Consistent marginals for the spin-1 Heisenberg J₁–J₂ chain with single-ion anisotropy and a field along x

Each site n ∈ ℤ has a spin Sₙ of length 1 (ħ = 1), and

H = Σₙ [Sₙ·Sₙ₊₁ + Sₙ·Sₙ₊₂ + (Sᶻₙ)² − Sˣₙ].

Bound the ground-state energy per site, e, by requiring a cluster's density matrix to look translation invariant.

Gaps and percentages come from the printed, rounded numbers, unless stated otherwise.

On S₁S₂S₃, sharing each term equally among its copies gives

K = (1/2) (S₁·S₂ + S₂·S₃) + S₁·S₃ + (1/3) [(Sᶻ₁)² + (Sᶻ₂)² + (Sᶻ₃)²] − (1/3) (Sˣ₁ + Sˣ₂ + Sˣ₃),

whose translates add up to H. The lowest of the 27 levels of K is −1.8004. So e ≥ −1.801 (bounds are verified and rounded outwards). Averaged over translations, the true state has the same reduced density matrix (marginal) on S₁S₂ and S₂S₃, and minimizing ⟨K⟩ under that condition raises the bound to −1.470. To see what matters, each row below requires one more operator to have the same mean on all its copies in the cluster. Each was picked for its gain and simplicity, from up to 13 tried at that step.

operator | copies' means in the previous optimal density matrix | e ≥ | part of the full gain so far | lost if only this row is dropped (from unrounded values)
Sˣₙ | −0.001, 0.89, −0.001 | −1.610 | 58% | 13%
(Sᶻₙ)² | 0.50, 0.01, 0.50 | −1.494 | 93% | 16%
(Sˣₙ)² | 0.70, 0.85, 0.70 | −1.483 | 96% | 2%
Sˣₙ(Sᶻₙ₊₁)² | 0.061, 0.014 | −1.482 | 96% | 2%
(Sᶻₙ)²Sˣₙ₊₁ | 0.02, 0.10 | −1.475 | 98% | 2%

The multipliers of these conditions add terms that cancel between translates. Rounded, they give the certificate

K′ = 0.5 S₁·S₂ + 0.5 S₂·S₃ + S₁·S₃ + 0.5 (Sᶻ₁)² + 0.5 (Sᶻ₃)² − 0.55 Sˣ₁ + 0.1 Sˣ₂ − 0.55 Sˣ₃ + 0.15 Sˣ₁(Sᶻ₂)² − 0.15 Sˣ₂(Sᶻ₃)² − 0.15 (Sᶻ₁)²Sˣ₂ + 0.15 (Sᶻ₂)²Sˣ₃.

The multiplier of (Sˣₙ)² rounds to zero. The lowest of the 27 levels of K′ is −1.4921. So e ≥ −1.493. The last row's −1.475 uses the multipliers before rounding, and the full −1.470 uses all the conditions, in separate certificates.

Matrix-product states of bond dimension χ give e ≤ −0.780 (χ = 2), −0.910 (χ = 4), −0.975 (χ = 8), −1.003 (χ = 16) and −1.013 (χ = 32). The best product state found has −0.745, so the correlation energy is about 0.268. The table's three lower bounds impose no condition, equal means for the terms of H, and equal marginals. The gap from the third to −1.013 is given relative to the correlation energy.

cluster | states | no condition | terms of H | marginals | gap | time
S₁S₂S₃ | 27 | −1.801 | −1.494 | −1.470 | 171% | 0.03 s
S₁…S₄ | 81 | −1.632 | −1.443 | −1.423 | 153% | 0.1 s

Hence −1.423 ≤ e ≤ −1.013. The lower bound comes from the marginals on S₁…S₄, by a separate certificate that is not printed. On S₁…S₄, operators outside H close 5% of the gap left at −1.443.

uncertified mean | optimum on 3 spins | on 4 | trial state
Sₙ·Sₙ₊₁ | −0.345 | −0.001 | −0.288
Sₙ·Sₙ₊₂ | −1.537 | −1.885 | −1.024
(Sᶻₙ)² | 0.519 | 0.482 | 0.415
Sˣₙ | 0.106 | 0.018 | 0.117
(Sˣₙ)² | 0.732 | 0.754 | 0.795
Sˣₙ(Sᶻₙ₊₁)² | 0.051 | 0.009 | 0.048
(Sᶻₙ)²Sˣₙ₊₁ | 0.051 | 0.009 | 0.048

The optimum has entropy 1.71 bits on S₁S₂S₃ but 2.82 on S₁S₂, a drop that no translation-invariant state can have. On S₁…S₄ the drop is 1.5 bits.

With coefficient g on O = Sˣₙ, equal marginals within S₁…S₄ and freshly optimized trial states with χ ≤ 16 give:

g | e ≥ | e ≤ | product state | gap | ⟨O⟩ at the optimum | in the trial state
−0.25 | −1.416 | −0.947 | −0.684 | 178% | 0.004 | 0.029
−0.5 | −1.417 | −0.958 | −0.697 | 176% | 0.008 | 0.059
−1 | −1.423 | −1.003 | −0.745 | 163% | 0.018 | 0.125
−1.5 | −1.437 | −1.083 | −0.826 | 138% | 0.037 | 0.196
−2 | −1.467 | −1.200 | −0.943 | 104% | 0.102 | 0.271